Energy bounds for the spin-½ XX chain with random bonds

An infinite chain has spins Sₙ of length ½ (ħ = 1). A bond of type A adds SˣₙSˣₙ₊₁ + SʸₙSʸₙ₊₁ to H, and one of type B adds 0.75 (SˣₙSˣₙ₊₁ + SʸₙSʸₙ₊₁). Each bond is independently A with probability 1/4. Bound the ground-state energy per site, e.

Bounds are rounded outwards (lower ones down, upper ones up). Gaps and percentages come from the printed numbers.

Share each term equally among the windows of three spins that hold it. H is the sum of the windows' operators, so e is at least the mean of their lowest levels.

bonds | frequency | operator | lowest level
AA | 1/16 | 0.5 (Sˣ₁Sˣ₂ + Sʸ₁Sʸ₂) + 0.5 (Sˣ₂Sˣ₃ + Sʸ₂Sʸ₃) | −√2/4 ≈ −0.3536
AB | 3/16 | 0.5 (Sˣ₁Sˣ₂ + Sʸ₁Sʸ₂) + 0.375 (Sˣ₂Sˣ₃ + Sʸ₂Sʸ₃) | −0.3125
BA | 3/16 | 0.375 (Sˣ₁Sˣ₂ + Sʸ₁Sʸ₂) + 0.5 (Sˣ₂Sˣ₃ + Sʸ₂Sʸ₃) | −0.3125
BB | 9/16 | 0.375 (Sˣ₁Sˣ₂ + Sʸ₁Sʸ₂) + 0.375 (Sˣ₂Sˣ₃ + Sʸ₂Sʸ₃) | −3√2/16 ≈ −0.2652

So e ≥ −0.2885.

From above, cut the chain into blocks in symmetrized ground states, so that cut bonds average to zero. For example, open blocks have ground energies −0.500 for A, −0.375 for B, −1.118 for AAA, −1.008 for AAB, −1.068 for ABA, −0.952 for ABB, −0.901 for BAB and −0.839 for BBB. Cuts chosen from left to right, each after seeing the bonds of the longest allowed block and the next bond, give e ≤ −0.203 for blocks of up to 2 spins, −0.228 for 4, −0.238 for 6, −0.244 for 8 and −0.247 for 10.

In the optimized lower bounds below, each window may pass to the next any operator on their common spins, which can beat the shares printed above. A gap is the distance to −0.247, as a fraction of |e| ≈ 0.247.

spins | words | equal shares | gap | optimized | gap | time
3 | 4 | −0.2885 | 17% | −0.2885 | 17% | 0.1 s
4 | 8 | −0.304 | 23% | −0.2881 | 17% | 0.5 s
5 | 16 | −0.279 | 13% | −0.272 | 10% | 2 s
6 | 32 | −0.285 | 15% | −0.272 | 10% | 14 s

Hence −0.272 ≤ e ≤ −0.247. The lower bound comes from the optimized windows of five spins in this table, by a separate certificate that is not printed. As an uncertified estimate, a matrix-product state on a typical sample of 1500 bonds has −0.260 per site, which suggests that roughly 52% of this gap is the upper bound's.